Ising triangle of three spins with a uniform cavity mode

With Pauli matrices X, Y, Z, and no cut-off on the quanta, whose energy is the unit,
H = h + a†a + gV(a + a†), g = 0.6,
h = 0.25(X₁ + X₂ + X₃) + 0.5(Z₁Z₂ + Z₁Z₃ + Z₂Z₃),
V = X₁ + X₂ + X₃.
Enclose the lowest energy E.

Bounds are rounded outwards (lower ones down, upper ones up). Gaps come from the printed numbers.

h has the lowest level −1.073. With |A|² = A†A, dropping |a + gV|² leaves h − 0.36V² ≥ −4.140, where
V² = 3 + 2(X₁X₂ + X₁X₃ + X₂X₃).
The bound ignores the commutators
C = [h, V] = i(Y₁Z₂ + Z₁Y₂ + Y₁Z₃ + Z₁Y₃ + Y₂Z₃ + Z₂Y₃),
D = [V, C] = 4(Y₁Y₂ − Z₁Z₂ + Y₁Y₃ − Z₁Z₃ + Y₂Y₃ − Z₂Z₃),
C†C = 6 + 2(X₁X₂ + Y₁Y₂ + Z₁Z₂ + X₁X₃ + Y₁Y₃ + Z₁Z₃ + X₂X₃ + Y₂Y₃ + Z₂Z₃).

Eigenstates have ⟨[H, Va]⟩ = ⟨(C − V)a − gV²⟩ = 0. Adding cg times this and its adjoint turns the square into |a + g(1 − c)V − gcC|², and leaves h − g²[(1 + c²)V² − c(1 − c)D + c²C†C]. Its lowest level, a lower bound on E for any c, is at least −4.112 at c = 0.02, −4.102 at 0.03, −4.089 at 0.05, −4.101 at 0.1 and −4.171 at 0.15 (near the best of eleven values tried, 10 ms in all). For c = 0.05 the operator is
h − 0.3609V² + 0.0171D − 0.0009C†C = −1.0881 + 0.25(X₁ + X₂ + X₃) − 0.7236(X₁X₂ + X₁X₃ + X₂X₃) + 0.0666(Y₁Y₂ + Y₁Y₃ + Y₂Y₃) + 0.4298(Z₁Z₂ + Z₁Z₃ + Z₂Z₃).

The adiabatic bound works with the coordinate q = (a + a†)/2 instead. The zero-point energy of an oscillator of frequency κ gives a†a ≥ (1 − κ²)q² − (1 − κ)/2, and what is left can be minimized at each q. The lowest level of h + 1.2qV is concave in q, so it lies above its chords, and its slope is at most 3.6 in size. At q = −2.4, −2, …, 2.4 it is at least −7.955, −6.528, −5.107, −3.698, −2.317, −1.023, −1.073, −2.373, −3.756, −5.166, −6.587, −8.015, −9.446. With κ = 0.1 the worst piece is −0.875 − 3.57q + 0.99q² − 0.45, at q ≈ 1.803, so E ≥ −4.544. A finer and wider grid gives −4.543 at κ = 0.1, and a coherent state at q = 1.8 gives E ≤ −4.060.

Ritz gives −2.290 with 1 quantum, −2.988 with 2, −3.691 with 4, −4.043 with 8 and −4.0639974 with 16. From below, E ≥ x if every 8×8 pivot Fₙ = h + n − x − (n + 1)g²VFₙ₊₁⁻¹V is positive, where a completed square shows Fₙ ≥ n/2 for large n. With that and Ritz at 31 quanta, E is in [−4.0639981, −4.0639980] (60 ms). Relative to the shift from h's level (≈ 2.99) the gaps are 2.5% (square), 0.84% (commutator) and 16% (adiabatic).

uncertified means | h | V² | D | C†C
lowest level at c = 0 | −0.98 | 8.77 | 4.63 | 12.00
at c = 0.05 | −0.93 | 8.87 | 3.45 | 12.00
Ritz state, with ⟨a†a⟩ ≈ 3.2 | −0.88 | 8.94 | 2.36 | 12.00

As g varies, with the lower bounds on the left:
g | square | commutator (c) | adiabatic (κ) | E | coherent state
0.15 | −1.255 | −1.241 (0.15) | −1.513 (0.6) | [−1.231, −1.230] | −1.222
0.3 | −1.813 | −1.774 (0.1) | −2.158 (0.3) | [−1.748, −1.747] | −1.735
0.45 | −2.770 | −2.716 (0.1) | −3.147 (0.15) | [−2.689, −2.688] | −2.680
0.6 | −4.140 | −4.089 (0.05) | −4.543 (0.1) | [−4.064, −4.063] | −4.060
0.9 | −8.128 | −8.090 (0.03) | −8.569 (0.05) | [−8.076, −8.075] | −8.074
1.2 | −13.766 | −13.739 (0.02) | −14.231 (0) | [−13.731, −13.730] | −13.721